Consistent marginals for the spin-½ Heisenberg two-leg ladder with ring exchange

Each cell n ∈ ℤ has spins aₙ and bₙ of length ½ (ħ = 1), and

H = Σₙ [aₙ·aₙ₊₁ + bₙ·bₙ₊₁ + 0.25 aₙ·bₙ − 0.2 R(aₙ, bₙ, bₙ₊₁, aₙ₊₁)],

where R is the cyclic permutation of four spins plus its inverse. Bound the ground-state energy per cell, e, by requiring a cluster's density matrix to look translation invariant.

Gaps and percentages come from the printed, rounded numbers, unless stated otherwise.

On the consecutive sites a₁, b₁, a₂, b₂, a₃ (written a₁…a₃), sharing each term equally among its copies gives

K = (1/2) (a₁·a₂ + a₂·a₃) + b₁·b₂ + (1/8) (a₁·b₁ + a₂·b₂) − (1/5) R(a₁, b₁, b₂, a₂),

whose translates add up to H. The sectors of K begin at −1.4901 for total spin ½ (5 multiplets), −0.383 for 3/2 (4) and 0.1625 for 5/2 (1). So e ≥ −1.491 (bounds are verified and rounded outwards). Averaged over translations, the true state has the same reduced density matrix (marginal) on a₁b₁a₂ and a₂b₂a₃, and minimizing ⟨K⟩ under that condition raises the bound to −1.385. To see what matters, each row below requires one more operator to have the same mean on all its copies in the cluster. Each was picked for its gain and simplicity, from up to 13 tried at that step.

operator | copies' means in the previous optimal density matrix | e ≥ | part of the full gain so far | lost if only this row is dropped (from unrounded values)
aₙ·aₙ₊₁ | −0.64, −0.24 | −1.438 | 50% | 54%
bₙ·aₙ₊₁ | 0.12, 0.04 | −1.387 | 98% | 48%
aₙ·bₙ | −0.135, −0.101 | −1.385 | 100% | 2%

The multipliers of these conditions add terms that cancel between translates. Rounded, they give the certificate

K′ = 0.25 a₁·a₂ + 0.75 a₂·a₃ + b₁·b₂ + 0.25 a₂·b₂ − 0.2 R(a₁, b₁, b₂, a₂) + 1.25 b₁·a₂ − 1.25 b₂·a₃.

The sectors of K′ begin at −1.3854 for total spin ½, −1.316 for 3/2 and 0.1625 for 5/2. So e ≥ −1.386. The last row's −1.385 uses the multipliers before rounding, in a separate certificate.

On a₁…b₃, equal shares give −1.2277, and equal marginals on a₁…b₂ and a₂…b₃ give −1.1439.

operator | copies' means in the previous optimal density matrix | e ≥ | part of the full gain so far
aₙ·bₙ | −0.50, −0.27, −0.50 | −1.1439 | 100%

Rounded, the multipliers of these conditions give

K″ = 0.5 a₁·a₂ + 0.5 a₂·a₃ + 0.5 b₁·b₂ + 0.5 b₂·b₃ − 0.1 a₁·b₁ + 0.45 a₂·b₂ − 0.1 a₃·b₃ − 0.1 R(a₁, b₁, b₂, a₂) − 0.1 R(a₂, b₂, b₃, a₃).

The sectors of K″ begin at −1.14922 for total spin 0, −1.138 for 1, −0.2875 for 2 and 0.1625 for 3. So e ≥ −1.1493. The last row's −1.1439 uses the multipliers before rounding, in a separate certificate.

Matrix-product states of bond dimension χ give e ≤ −0.750 (χ = 2), −1.025 (χ = 4), −1.047 (χ = 8) and −1.051 (χ = 16 to 32). The best product state found has −0.563, so the correlation energy is about 0.488. The table's three lower bounds impose no condition, equal means for the terms of H, and equal marginals. The gap from the third to −1.051 is given relative to the correlation energy.

best cluster tried of each length | states | no condition | terms of H | marginals | gap | time
a₁…b₂ | 16 | −1.7875 | −1.7875 | −1.7875 | 151% | 0.04 s
a₁…a₃ | 32 | −1.491 | −1.436 | −1.385 | 68% | 0.05 s
a₁…b₃ | 64 | −1.2277 | −1.1439 | −1.1439 | 19% | 0.05 s
a₁…a₄ | 128 | −1.183 | −1.1435 | −1.143 | 19% | 0.08 s
a₁…b₄ | 256 | −1.269 | −1.143 | −1.143 | 19% | 0.1 s
a₁…a₅ | 512 | −1.186 | −1.108 | −1.086 | 7.2% | 0.2 s
a₁…b₅ | 1024 | −1.167 | −1.077 | −1.076 | 5.1% | 0.7 s
a₁…a₆ | 2048 | −1.130 | −1.077 | −1.076 | 5.1% | 6 s

Hence −1.076 ≤ e ≤ −1.051. The lower bound comes from the marginals on a₁…a₆, by a separate certificate that is not printed. On a₁…a₆, operators outside H close 4% of the gap left at −1.077.

uncertified mean | optimum on 5 spins | on 11 | trial state
aₙ·aₙ₊₁ | −0.494 | −0.410 | −0.383
bₙ·bₙ₊₁ | −0.728 | −0.410 | −0.383
aₙ·bₙ | −0.110 | −0.289 | −0.349
R(aₙ, bₙ, bₙ₊₁, aₙ₊₁) | 0.675 | 0.918 | 0.998
bₙ·aₙ₊₁ | 0.099 | 0.156 | 0.177

The optimum has entropy 1.00 bits on a₁…a₃ but 2.16 on a₁b₁a₂, a drop that no translation-invariant state can have. On a₁…a₆ the drop is 1.1 bits.

With coefficient g on O = R(aₙ, bₙ, bₙ₊₁, aₙ₊₁), equal marginals within a₁…a₅ and freshly optimized trial states with χ ≤ 16 give:

g | e ≥ | e ≤ | product state | gap | ⟨O⟩ at the optimum | in the trial state
−0.1 | −1.016 | −0.963 | −0.562 | 13% | 0.525 | 0.731
−0.2 | −1.086 | −1.051 | −0.563 | 7.2% | 0.851 | 1.000
−0.3 | −1.183 | −1.160 | −0.562 | 3.8% | 1.080 | 1.158
−0.4 | −1.298 | −1.280 | −0.562 | 2.5% | 1.211 | 1.250
−0.6 | −1.555 | −1.541 | −0.638 | 1.6% | 1.334 | 1.344